The best shape of cluster for the attractive Hubbard model on the square lattice of columnar dimers at n = 1

Spin-½ electrons move on an infinite two-dimensional lattice with sites A and B in each cell. Each cell's bonds, with the far end's cell offset in brackets, are of three types:
  α (dimers): A–B, with t = 1
  β (between dimers): B–A(1,0), with t = 0.5
  γ (between dimers): A–A(0,1), B–B(0,1), with t = 0.5
Each site has four bonds.

  H = −Σ_bonds t T_ij + Σ_sites (U/2) q_i²,

with T_ij = Σ_σ (c†_iσ c_jσ + h.c.) and q_i = n_i − 1. Here U = −4. There is n = 1 electron per site, and e is the ground-state energy per site.

Which of these clusters of six sites gives the highest lower bound on e? Sites are named by position, so B10 is site B of cell (1,0).
  (a) B00 B01 B02 A10 B10 A20
  (b) B00 A01 B01 B02 B03 A12
  (c) A02 B02 B10 A11 B11 A12
  (d) A01 B01 B10 A11 B11 B12
  (e) A01 B01 A10 A11 B11 A12
  (f) A00 B00 A01 B01 A02 A11
  (g) A00 B00 A01 B01 B02 A11
  (h) A00 B00 A01 B01 A10 B10
  (i) A00 B00 A01 B01 A10 A11

Bounds are rounded outwards (lower ones down, upper ones up). Gaps come from the printed numbers.

Averaging a ground state over the lattice's symmetries keeps its energy and gives equivalent terms equal means. All sites are equivalent. So if a cluster operator h has the same total coefficient, for each type of term, as one cell of H, then 2e = ⟨h⟩, which is at least the lowest level λ of h over all sectors of particle number and Sᶻ. Particle–hole symmetry makes a chemical potential unnecessary. A cluster's means refer to the lowest state of h, or to a mixture if there are several. A cell has one α bond, one β bond and two γ bonds, so with the sites numbered as listed, equal weights are:
cluster | bonds | shape | weight of a bond (α, β, γ) | of a site
(a) | α 45, β 14 56, γ 12 23 | path | 1, 1/2, 1 | 1/3
(b) | α 23, β 46, γ 13 34 45 | tree | 1, 1, 2/3 | 1/3
(c) | α 12 45, β 26, γ 35 46 | path | 1/2, 1, 1 | 1/3
(d) | α 12 45, β 24, γ 35 56 | tree | 1/2, 1, 1 | 1/3
(e) | α 12 45, β 24, γ 34 46 | tree | 1/2, 1, 1 | 1/3
(f) | α 12 34, β 46, γ 13 24 35 | 4-ring, two dangling sites | 1/2, 1, 2/3 | 1/3
(g) | α 12 34, β 46, γ 13 24 45 | 4-ring, two dangling sites | 1/2, 1, 2/3 | 1/3
(h) | α 12 34 56, β 25, γ 13 24 | 4-ring, two dangling sites | 1/3, 1, 1 | 1/3
(i) | α 12 34, β 25 46, γ 13 24 56 | two 4-rings | 1/2, 1/2, 2/3 | 1/3

Upper bounds come from trial states. Uncorrelated sites, filled at random so as to minimize just the on-site terms, have energy −2. A BCS state (on-site pair amplitudes up to 0.41) gives e ≤ −2.3963. Separate strips holding 7/8 of the bonds, in matrix-product states of bond dimension 120, give e ≤ −2.4667. A gap is the distance from a lower bound to −2.4667, relative to the energy −2 + 2.4667 = 0.4667 gained over the uncorrelated sites.

N lists the particle numbers in one optimal mixture, with uncertified probabilities.
cluster | equal weights | optimized weights | gap | N | seconds
(a) | −3.1553 | −3.0295 | 121% | 5 (0.067), 6 (0.866), 7 (0.067) | 0.2
(b) | −3.0986 | −2.9128 | 96% | 6 (0.998), others (0.002) | 0.3
(c) | −2.9919 | −2.8944 | 92% | 6 | 0.2
(d) | −2.8982 | −2.7650 | 64% | 4 (0.312), 5 (0.054), 6 (0.268), 7 (0.054), 8 (0.312) | 0.2
(e) | −2.8602 | −2.6434 | 38% | 4 (0.455), 5 (0.024), 6 (0.037), 7 (0.024), 8 (0.455), others (0.005) | 0.4
(f) | −2.8378 | −2.6597 | 41% | 5 (0.066), 6 (0.868), 7 (0.066) | 0.3
(g) | −2.7669 | −2.6122 | 31% | 4 (0.32), 5 (0.05), 6 (0.26), 7 (0.05), 8 (0.32) | 0.4
(h) | −2.8118 | −2.6633 | 42% | 5 (0.07), 6 (0.86), 7 (0.07) | 0.3
(i) | −2.7531 | −2.6308 | 35% | 6 | 0.2

Cluster (g) is best after optimization, while with equal weights (i) is best. More bonds do not settle it: (i) has 7, against 6 in (g). Reweighting helps (e) most, by 0.2168.

The weights of (a) round to
  h = −T_45 − 0.32 T_14 − 0.18 T_56 − 0.54 T_12 − 0.46 T_23 − 0.36 q_1² − 1.25 q_2² − 0.12 q_3² − 1.25 q_4² − 1.04 q_5² + 0.02 q_6².
With 0, 1, 2, … electrons the lowest levels are about −4.00, −4.20, −5.25, −5.40, −6.035, −6.059, −6.059, −6.059, −6.035, −5.40, −5.25, −4.20, −4.00. The proved minimum gives e ≥ −6.0591/2 ≥ −3.0296. A separate certificate, not shown, has less rounded coefficients, and its own minimum over all particle numbers gives −3.0295.

The weights of (i) round to
  h = −(T_12 + T_34)/2 − 0.5(T_25 + T_46)/2 − 0.31 T_13 − 0.66 T_24 − 0.03 T_56 − 1.12(q_1² + q_3²)/2 − 2.91(q_2² + q_4²)/2 + 0.03(q_5² + q_6²)/2.
The levels are about −4.00, −4.19, −4.98, −5.02, −5.17, −5.21, −5.262, −5.21, −5.17, −5.02, −4.98, −4.19, −4.00. The proved minimum gives e ≥ −5.2621/2 ≥ −2.6311. A separate certificate with less rounded coefficients gives −2.6308.

For (g), h is the sum over rows of the coefficient times the average of the operators.
operators | equal share | mean at equal shares (uncertified) | optimized coefficient, rounded
T_ij on α bonds, total −1:
  T_12 | 1/2 | 1.48 | −0.16
  T_34 | 1/2 | 0.91 | −0.84
T_ij on γ bonds, total −1:
  T_13 | 1/3 | 0.51 | −0.22
  T_24 | 1/3 | 0.33 | −0.47
  T_45 | 1/3 | 0.66 | −0.31
q_i², total −4:
  q_1² | 1/6 | 0.76 | −0.33
  q_2² | 1/6 | 0.78 | −0.09
  q_3² | 1/6 | 0.84 | −0.66
  q_4² | 1/6 | 0.69 | −2.81
  q_5² | 1/6 | 0.93 | 0.01
  q_6² | 1/6 | 0.81 | −0.12
The terms that leave no choice add −0.5 T_46.
The levels are about −4.00, −4.23, −5.10, −5.11, −5.225, −5.221, −5.225, −5.221, −5.225, −5.11, −5.10, −4.23, −4.00. The proved minimum gives e ≥ −5.2246/2 = −2.6123. A separate certificate with less rounded coefficients gives −2.6122. Equal weights let ⟨T_12⟩ exceed ⟨T_34⟩ by 0.57, and the optimum brings both to about 1.07.

The gap 0.1455 of (g) splits among the terms of H by the difference of their uncertified means:
term | coefficient per site | mean in the bound | in the best trial state | part of the gap
T_ij on α bonds | −0.5 | 1.072 | 1.309 | −0.119
T_ij on β bonds | −0.25 | 0.869 | 0.247 | 0.156
T_ij on γ bonds | −0.5 | 0.562 | 0.117 | 0.223
q_i² | −2 | 0.789 | 0.846 | −0.114

Two shapes can share H, each adding its own λ. Pairing (g) with (a), (b), (c), (d), (e), (f), (h) or (i) gains nothing at this precision.

Result: −2.6122 ≤ e ≤ −2.4667, a gap of 31%. The lower bound comes from the separate certificate for cluster (g). The best mean-field energy found, −2.3963, is too high by 0.0704 to 0.2159.

With U tripled, the optimized bounds become (a) −6.4516, (b) −6.3895, (c) −6.3627, (d) −6.2902, (e) −6.2353, (f) −6.2499, (g) −6.2273, (h) −6.2673 and (i) −6.2555, so the lead is unchanged.